A two-dimensional exciton moving across a magnetic field

An electron and a hole with mass ratio m_h/m_e = 3 have pseudomomentum K = 2 across a field B = 4, which puts their guiding centres K/B = 0.5 apart. In units with reduced mass and Coulomb coupling 1, their relative motion has H = ½(p + A)² + 1.5(x − 0.5)² + 1.5y² − 1/r, with A = (−y, x). Enclose E, the lowest level, in the 2D continuum.

Bounds, including intermediate ones, are rounded outwards (lower ones down, upper ones up), and each ε up to which W ≥ 0 is proved is rounded down. Gaps and percentages come from the printed numbers.

Expanded, H = H₀ − 1/r with H₀ = ½p² + 2r² − 1.5x + L_z + 0.375. Its normal modes have Ω⁴ − 10Ω² + 9 = 0, or Ω = 1 and 3. So its spectrum starts at E₀ = 2.

By the diamagnetic inequality, 0.435(p + A)² − 1/r ≥ −2/0.87. The rest of H is at least 0.637, so E ≥ −1.662. Giving 0.305p² to the attraction puts its level n = 1/2 at −2/0.61. Then H₀ − 0.305p² has Ω⁴ − 5.12Ω² + 0.3136 = 0, or Ω = 0.2490 and 2.249; and a classical minimum of −183/448, so it's at least 0.840. Together, E ≥ −2.439. From above, the trial function e^(−λr) with n, m = 1/2, 0 has ⟨H⟩ = 0.5λ² − 2λ + 0.375 + 3/λ², and λ = 2.4 gives E ≤ −1.024.

To prove E ≥ ε, show that H − ε has no negative eigenvalue. For a share t of the kinetic energy, write H − ε = [t(p² + λ²)/2 − 1/r] + W. The bracket is diagonal in the Sturmians, which are Coulomb functions with the common exponent λ and ⟨1/r⟩ = 1. Its entries are tλn − 1, with n = radial nodes + |m| + ½, so only the first few are negative. If W ≥ 0, then W ≥ WP(PWP)⁻¹PW for any projector P (Aronszajn), and with P on a few Sturmians that leaves a finite matrix. For one function φ, with w = ⟨s, Wφ⟩ on each Sturmian s, the determinant changes sign, so that one negative eigenvalue is lifted, if ⟨φ, Wφ⟩ + Σw²/(tλn − 1) < 0. Sturmians left out of a table have w = 0.

Take t = 0.527, λ = 3 and ε = −1.225. Then H₀ − 0.2635p² has Ω⁴ − 5.784Ω² + 0.79566 = 0, or Ω = 0.37550 and 2.3755; and a classical minimum of −0.22155, so it's at least 1.1539. That is at least ε + tλ²/2 = 1.1465, so W ≥ 0. For the single Sturmian φ with n, m = 1/2, 0, which L_z annihilates,
  Wφ = [0.7095/r − 2.9 + 2r² − 1.5x]φ.
The table has each operator's element between s and φ at λ = 1. By scaling, w is their sum with the weights −2.9/3 ≈ −0.96667, 2/3³ ≈ 0.074074 and −1.5/3² ≈ −0.16667, plus 0.7095 for s = φ.
s (n, m) | overlap | r² | x | w | tλn − 1 | w²/(tλn − 1)
1/2, 0 | 1/2 | 3/4 | 0 | 0.2817 | −0.2095 | −0.3788
3/2, 0 | −1/2 | −9/4 | 0 | 0.3167 | 1.3715 | 0.07313
3/2, 1 | 0 | 0 | 3√2/8 | −0.08839 | 1.3715 | 0.005697
3/2, −1 | 0 | 0 | 3√2/8 | −0.08839 | 1.3715 | 0.005697
5/2, 0 | 0 | 9/4 | 0 | 0.1667 | 2.9525 | 0.009412
5/2, 1 | 0 | 0 | −√6/8 | 0.05103 | 2.9525 | 8.8e-4
5/2, −1 | 0 | 0 | −√6/8 | 0.05103 | 2.9525 | 8.8e-4
7/2, 0 | 0 | −3/4 | 0 | −0.05556 | 4.5335 | 6.8e-4
The last column and ⟨φ, Wφ⟩ = 0.2817 add up to −7.2e-4 < 0. That lifts the bracket's only negative entry, so E ≥ −1.225.

A mixture φ = Σ c·s does better, at t = 0.33, λ = 4 and ε = −1.19. Then H₀ − 0.165p² has Ω⁴ − 7.36Ω² + 2.8224 = 0, or Ω = 0.63707 and 2.6371; and a classical minimum of −33/448, so it's at least 1.5634. That covers ε + tλ²/2 = 1.45. With ⟨X⟩ for ⟨s, Xφ⟩ at λ = 4,
  w = ⟨s, Wφ⟩ = 2.68·n·c − 6.435⟨1⟩ + 2⟨r²⟩ − 1.5⟨x⟩, as L_z annihilates φ.
s (n, m) | c | ⟨1⟩ | ⟨r²⟩ | ⟨x⟩ | w | tλn − 1 | w²/(tλn − 1)
1/2, 0 | 5 | 0.75000 | 0.093750 | 0 | 2.0613 | −0.34 | −12.497
3/2, 0 | −1 | −1.0000 | −0.32813 | 0 | 1.7587 | 0.98 | 3.1561
3/2, 1 | 0 | 0 | 0 | 0.265165 | −0.39775 | 0.98 | 0.16143
3/2, −1 | 0 | 0 | 0 | 0.265165 | −0.39775 | 0.98 | 0.16143
5/2, 0 | 0 | 0.25000 | 0.42188 | 0 | −0.76499 | 2.3 | 0.25444
5/2, 1 | 0 | 0 | 0 | −0.22964 | 0.34446 | 2.3 | 0.0516
5/2, −1 | 0 | 0 | 0 | −0.22964 | 0.34446 | 2.3 | 0.0516
7/2, 0 | 0 | 0 | −0.234375 | 0 | −0.46875 | 3.62 | 0.0607
7/2, 1 | 0 | 0 | 0 | 0.0541266 | −0.081190 | 3.62 | 0.00182
7/2, −1 | 0 | 0 | 0 | 0.0541266 | −0.081190 | 3.62 | 0.00182
9/2, 0 | 0 | 0 | 0.046875 | 0 | 0.093750 | 4.94 | 0.00178
Here Σ cw = 8.548 and the last column sums to −8.594. Their total is negative, so E ≥ −1.19.

Now P takes all Sturmians with n ≤ N. The upper bound is Rayleigh–Ritz's in the same shells, with its own λ, and both are checked in interval arithmetic.
N | functions | λ | t | lower | upper | gap/binding | seconds, given λ
1/2 | 1 | 2.8 | 0.56 | −1.219 | −1.02 | 0.063 | 0.02
3/2 | 4 | 3.5 | 0.419 | −1.165 | −1.115 | 0.016 | 0.02
5/2 | 9 | 4 | 0.338 | −1.1551 | −1.1423 | 0.0041 | 0.02
9/2 | 25 | 4 | 0.337 | −1.14843 | −1.14799 | 1.4e-4 | 0.02
13/2 | 49 | 4 | 0.3374 | −1.148182 | −1.1481638 | 5.8e-6 | 0.05
19/2 | 100 | 6 | 0.1639 | −1.14816943 | −1.14816914 | 9.2e-8 | 0.1
The binding energy obeys 3.14816914 ≤ E₀ − E ≤ 3.14816943, and relative gaps use its lower end. The earlier lower bounds fall short of the best upper one by 16% (diamagnetic inequality), 41% (shared kinetic energy), 2.4% (one-function projection) and 1.3% (mixture).

Perturbation theory from −2 adds 1.125 at first order, and −159/256 (|m| = 0) and −189/1024 (|m| = 1) at second order. Its total, −1.681, is below the best lower bound by 17% of the binding energy.

Keeping only the lowest angular momenta, at N = 9/2 and the same λ, with t searched afresh:
max abs(m) | its weight in ψ at N = 19/2 (uncertified) | lower | upper
0 | 0.98226 | −1.165 | −1.084
1 | 0.01743 | −1.14874 | −1.1466
2 | 3.0e-4 | −1.14845 | −1.14796
3 | 6.7e-6 | −1.14844 | −1.14799

At N = 9/2 and λ = 4, a small t leaves more Sturmians with tλn < 1, and a large t makes W ≥ 0 fail sooner:
t | 1/(tλ) | W ≥ 0 is proved up to ε = | lower
0.03 | 8.33 | 1.725 | none found
0.08 | 3.13 | 1.267 | −1.1529
0.2 | 1.25 | 0.154 | −1.14908
0.337 | 0.742 | −1.145 | −1.14843
0.54 | 0.463 | −3.205 | −3.21

The best Ritz function's moments (uncertified), with the first trial's in brackets, are ⟨1/r⟩ ≈ 4.56 (4.80), ⟨x²⟩ ≈ 0.127 (0.130), ⟨y²⟩ ≈ 0.113 (0.130), ⟨x⟩ ≈ 0.0876 (0) and ⟨L_z⟩ ≈ −0.00865 (0).

Varying K/B, which leaves E₀ the same:
K/B | binding at least | at most
0.05 | 3.4563 | 3.4565
0.3 | 3.3469 | 3.3473
0.5 | 3.1481 | 3.1482
0.65 | 2.9358 | 2.9359

The lowest level of H + gx is concave in g, and its slope is the mean ⟨x⟩. So the chords between lower bounds at ±g and E ≤ −1.14816914 enclose that mean.
g | lower at g | lower at −g | mean ≥ | ≤
0.4 | −1.11826906 | −1.18873766 | 0.074 | 0.102
0.04 | −1.14471841 | −1.15172675 | 0.0862 | 0.0890
0.005 | −1.14773227 | −1.14860829 | 0.08737 | 0.08783
The exciton's velocity is dE/dK = 0.75·(0.5 − ⟨x⟩), so 0.30912 ≤ dE/dK ≤ 0.30948, against 0.375 without the field.